How much frustration a ferromagnet on the square-kagome lattice with the diameters of its octagons survives, J = (−1, −0.25, −1, J₄)

Spins 1/2 sit on the infinite square-kagome lattice with the diameters of its octagons. Its 2D cell has six sites (A1, A2, B1 to B4), and B3(0,1) is B3 shifted by (0,1) cells. Each cell's 16 bonds form four symmetry classes:
class 1, J₁ = −1: A1–B1, A1–B2, A1–B3(0,1), A1–B4(0,1), A2–B1, A2–B2(−1,0), A2–B3, A2–B4(−1,0) (making a connected net)
class 2, J₂ = −0.25: B1–B2, B1–B3, B2–B4, B3–B4 (making squares)
class 3, J₃ = −1: A1–A1(1,0), A2–A2(0,1) (diameters, making chains)
class 4, J₄ > 0: B1–B4(−1,1), B2–B3(1,1) (diameters, making dimers)
H = Σ J Sᵢ·Sⱼ counts each bond once, with ħ = 1. Bound J₄*, the largest J₄ at which the fully polarized state is a ground state.

Bounds are rounded outwards (lower ones down, upper ones up), and a tiny safety margin can shift even round values. Gaps and percentages come from the printed bounds.

Let p₁, p₂, p₃, p₄ average the singlet projector Π = 1/4 − S·S by class. A cell's energy exceeds the polarized state's by 8p₁ + p₂ + 2p₃ − 2J₄p₄. Three spins obey aΠ₁₂ + bΠ₂₃ ≥ Π₁₃/(1/a + 1/b) for a, b > 0, like conductances in series. The path B1–A2–A2(0,1)–B4(−1,1) spans a class-4 bond. Sharing each ferromagnetic coupling among that path's symmetry copies gives 2 to each of its two class-1 bonds and 1 to its one class-3 bond. So J₄* ≥ 1/(2 × 1/2 + 1) = 1/2.

To test a magnon, tilt the spins by small angles proportional to u = 0, 1, 2, 2, 2, 2 on A1, A2, B1, B2, B3, B4, changing sign with each step along the second axis. A bond's Π is then proportional to (Δu)², and by class Σ(Δu)² is 4 × 1² + 4 × 2² = 20, 0, 4 and 2 × 4² = 32. So J₄* ≤ (20 + 4)/32 = 3/4 = 0.75.

Each of these optimized states lies below the polarized one for J₄ over its entry, by interval arithmetic.
state | J₄* ≤
twelve unentangled spins, repeated by (1,0) (0,2), with p₄ = 0.12 | 0.803
one 16-site and one 8-site cluster, repeated by (2,0) (0,2), with p₄ = 0.39 | 0.799
one 16-site and one 8-site cluster joined by five 4-site gates, repeated by (2,0) (0,2), with p₄ = 0.46 | 0.798
A search for compact bound states of three or four magnons found none that beats one magnon. With two magnons, the best state found gains less than 0.001 on one magnon.

Spread the coefficients of 8p₁ + p₂ + 2p₃ − 2J₄p₄ over a cluster to make an operator W, perhaps with added terms whose weights cancel over equivalent places. If W ≥ 0, then summing its symmetry copies shows that no state lies below the polarized one, so J₄* ≥ J₄. Here are six of 49 clusters tried with tuned weights, each the best trade-off of bound and simplicity in its size range, except V, picked as a weaker contrast:
I, a square with two of its twelve neighbours: A1, B1, B4(−1,1), A1(−1,0), B3, B2(−1,1)
II, a pentagon with four of its twelve neighbours: A1, B1, A2, A2(0,1), B3(0,1), B2, B4(0,1), B2(−1,0), B4(−1,1)
III, B1 with its five neighbours and five further sites: B1, B4(−1,1), B2, B3, B4, A1, A2, A1(−1,0), A2(0,1), B2(−1,0), B3(0,1)
IV, B1 with its five neighbours and seven further sites: B1, B4(−1,1), B2, B3, B4, A1, A2, A1(−1,0), A2(0,1), B2(−1,0), B3(0,1), B2(−1,1), B3(−1,1)
V, A1 with four of its six neighbours and eight further sites: A1, B1, B2, B3(0,1), B4(0,1), A2, A2(1,0), A2(0,1), A2(1,1), B1(1,0), B2(−1,0), B3(1,1), B4(−1,1)
VI, a square with ten of its twelve neighbours: A1, B1, B4(−1,1), A1(−1,0), B2(−1,0), B3(0,1), A2, A2(0,1), B1(−1,0), B4(0,1), B2, B3(−1,1), B3, B2(−1,1)
The table has the best J₄ at which a search by Newton's method certified each, to 0.001, with the number of free weights in brackets.
cluster | sites | equal weights | tuned weights | added pair terms | added four-site terms | gap relative to 0.750 | seconds
I | 6 | 0.499 | none free | none free | none free | 33% | 0.1
II | 9 | 0.487 | 0.637 (3) | 0.686 (8) | 0.696 (35) | 7.2% | 2
III | 11 | 0.598 | 0.702 (6) | 0.705 (14) | 0.706 (96) | 5.9% | 24
IV | 13 | 0.538 | 0.715 (8) | 0.720 (23) | not run | 4.0% | 10
V | 13 | 0.613 | 0.640 (2) | 0.697 (6) | not run | 7.1% | 3
VI | 14 | 0.505 | 0.716 (10) | 0.716 (31) | not run | 4.5% | 30

At J₄ = 0.71, number the sites of IV from 1 to 13 and share out these weights evenly:
Π, class 1, total 8: 2.02 over 1–6, 1–7; 2.02 over 2–8, 2–9; 0 over 3–6, 4–7; 1.98 over 6–11, 7–10; 1.98 over 8–10, 9–11; 0 over 8–13, 9–12
Π, class 2, total 1: 0.49 over 1–3, 1–4; 0.47 over 2–12, 2–13; 0.04 over 3–5, 4–5
Π, class 3, total 2: 2 over 6–8, 7–9
Π, class 4, total −1.42: −0.74 over 1–2; −0.68 over 10–11
Interval Cholesky factorization proves W ≥ 0.0039 outside the polarized multiplet, where it vanishes, so J₄* ≥ 0.71. The table's 0.715 comes from a separate certificate at that J₄, with the weights tuned to seven decimals.

The best lower bound is the table's entry for IV with added pair terms, whose certificate isn't printed. So 0.720 ≤ J₄* ≤ 0.750. Cluster IV closes 88% of the distance from 0.5 to 0.750.